Two-sided bounds on the ionization energies of OB₂

OB₂ is linear, in the order B–O–B along z. It has B–O = 1.32 Å. Ĥ is the Coulomb Hamiltonian of 8 electrons (10 more are frozen) in 10 orbitals: 1πu⁴ 4σg² 3σu² of Hartree–Fock (RHF) in cc-pVDZ, and the 6 virtual combinations closest to the STO-3G space. Its rounded integrals define a finite-basis problem, not the continuum one. Energies are in eV, with totals counted from E(RHF) = −124.177 Eh. The Fock levels are 1πu −18.05 (83% on O), 4σg −11.29 (98% on B), 3σu −10.47 (96% on B), 1πg 3.95 (100% on B), 2πu 7.47 (83% on B), 5σg 14.34 (74% on B) and 4σu 23.29 (70% on B). Percentages are uncertified weights of orbitals on sets of like atoms and, below, of vectors in excitations i → a of the RHF determinant (only the largest are listed).

ψ is the lowest of 1844 ¹Ag states (in D₂h). Bound the vertical ionization energies I₁ ≤ I₂ ≤ …, counted within each symmetry, to ²B₁u, ²Ag and ²B₃u states of OB₂⁺ in the same orbitals, with trial spaces of up to n + 1 holes and n particles (1h, 2h1p, …) and sharp floors under higher levels. Bounds are rounded outwards. Widths are taken from the printed bounds; other table entries, intermediate steps and diagnostics use unrounded values.

As exceptions, the intervals for I + ε and comparisons between bounds come from the printed numbers. In the tables, the Ritz value θ₁ is an upper bound, and so is rounded up.

A converged Temple bound fixes ψ's energy at −1.9785. Counted from there, Ritz values θ_j are upper bounds on I_j. Let W be the Gram matrix of their residuals, with W₁₁ = σ₁². Let β_m be level m + 1, rounded down after an untimed diagonalization and proved by a Cholesky factorization, so that I_(m+1) ≥ β_m. If θ_m < β_m, the eigenvalues of the m×m matrix θ_j δ_jk − W_jk/√((β_m − θ_j)(β_m − θ_k)) are lower bounds on I₁ to I_m (Lehmann; Temple for m = 1).

²B₁u has 1758 states, beginning with 87% 3σu hole, 46% 1πu 4σg → 1πg, 59% 4σg² 3σu → 1πg² and 40% 4σg² 3σu → 1πg², and β₁ = 19.20, β₂ = 20.30 and β₃ = 20.62. The bare 3σu hole has θ = 10.474 + 1.978, and 21% of its variance is from 2h1p terms; its largest part is 35% 1πu² 3σu → 2πu². At 4h3p, θ₁ = 10.239, θ₂ = 19.361, W₁₁ = 2.633, W₂₂ = 6.098 and |W₁₂| = 0. Temple gives I₁ ≥ 10.239 − 2.633/(19.20 − 10.239) ≈ 9.94. For m = 2 the diagonal is 10.239 − 2.633/10.061 = 9.98 and 19.361 − 6.098/0.939 = 12.87, so I₁ ≥ 9.97 and I₂ ≥ 12.86.
space | size | ms | θ₁ | σ₁ | I₁ ≥ (m = 1) | I₁ ≥ (m = 2) | I₁ ≥ (m = 3) | I₂ without β₁
1h | 1 | 3 | 12.46 | 7.26 | 4.63 | – | – | –
2h1p | 15 | 8 | 11.77 | 6.72 | 5.70 | – | – | ≤ 21.78
3h2p | 115 | 10 | 10.36 | 2.67 | 9.55 | −102 | – | [9.64, 20.15]
4h3p | 465 | 32 | 10.24 | 1.62 | 9.94 | 9.97 | – | [12.86, 19.37]
5h4p | 1055 | 200 | 10.193 | 0.333 | 10.180 | 10.181 | 10.181 | [18.90, 19.22]
6h5p | 1543 | 750 | 10.1914 | 0.124 | 10.1896 | 10.1898 | 10.1898 | [19.156, 19.208]
At 3h2p, m = 2 is 140 times looser than Temple.

²Ag has 1758 states, beginning with 86% 4σg hole, 51% 1πu 3σu → 1πg, 59% 4σg 3σu² → 1πg² and 48% 4σg 3σu² → 1πg², and β₁ = 18.89, β₂ = 19.91 and β₃ = 20.23. The bare 4σg hole has θ = 11.285 + 1.978, and 20% of its variance is from 2h1p terms; its largest part is 35% 1πu² 4σg → 2πu². At 2h1p, Temple gives I₁ ≥ 12.551 − 6.781²/(18.89 − 12.551) ≈ 5.29.
space | size | ms | θ₁ | σ₁ | I₁ ≥ (m = 1) | I₁ ≥ (m = 2) | I₁ ≥ (m = 3)
1h | 1 | 6 | 13.27 | 7.26 | 3.88 | – | –
2h1p | 15 | 15 | 12.56 | 6.78 | 5.29 | – | –
3h2p | 115 | 17 | 11.16 | 2.67 | 10.23 | −288 | –
4h3p | 465 | 37 | 11.03 | 1.65 | 10.68 | 10.72 | –
5h4p | 1055 | 270 | 10.981 | 0.339 | 10.965 | 10.967 | 10.968
6h5p | 1543 | 1000 | 10.9794 | 0.128 | 10.9772 | 10.9775 | 10.9775
At 3h2p, m = 2 is 320 times looser than Temple.

²B₃u has 1740 states, beginning with 56% 4σg 3σu → 1πg, 66% 1πu hole, 46% 4σg 3σu → 1πg and 38% 4σg 3σu → 1πg, and β₁ = 16.03, β₂ = 17.53 and β₃ = 18.25. The bare 1πu hole has θ = 18.051 + 1.978, and 56% of its variance is from 2h1p terms; its largest part is 41% 1πu² → 2πu. At 4h3p, Temple gives I₁ ≥ 14.380 − 1.328²/(16.03 − 14.380) ≈ 13.31.
space | size | ms | θ₁ | σ₁ | I₁ ≥ (m = 1) | I₁ ≥ (m = 2) | I₁ ≥ (m = 3) | I₂ without β₁
1h | 1 | 6 | 20.03 | 9.69 | – | – | – | –
2h1p | 13 | 14 | 16.07 | 6.21 | – | – | – | ≤ 17.84
3h2p | 112 | 13 | 15.09 | 5.35 | −15.06 | 3.26 | – | [4.26, 16.46]
4h3p | 459 | 34 | 14.38 | 1.33 | 13.31 | 13.58 | 12.11 | [13.91, 16.14]
5h4p | 1047 | 220 | 14.359 | 0.593 | 14.148 | 14.247 | 14.265 | [15.63, 16.05]
6h5p | 1531 | 1100 | 14.3542 | 0.115 | 14.3463 | 14.3500 | 14.3507 | [16.0231, 16.0314]
At 3h2p, m = 2 is 2.5 times as tight as Temple. At 4h3p, m = 3 is 2.1 times looser than Temple.

The best bounds, including those from β, compare with Koopmans' theorem (ε is the Fock level, as rounded) as follows, for the distinct tabulated levels enclosed to within 2 eV:
state | largest part | I | width/I | Koopmans' −ε | I + ε
1 ²B₁u | 87% 3σu hole | [10.1898, 10.1914] | 0.016% | 10.47 | [−0.2802, −0.2786]
1 ²Ag | 86% 4σg hole | [10.9775, 10.9794] | 0.017% | 11.29 | [−0.3125, −0.3106]
1 ²B₃u | 56% 4σg 3σu → 1πg | [14.3507, 14.3542] | 0.024% | – | –
2 ²B₃u | 66% 1πu hole | [16.03, 16.0314] | 0.0087% | 18.05 | [−2.0200, −2.0186]
2 ²B₁u | 46% 1πu 4σg → 1πg | [19.20, 19.208] | 0.042% | – | –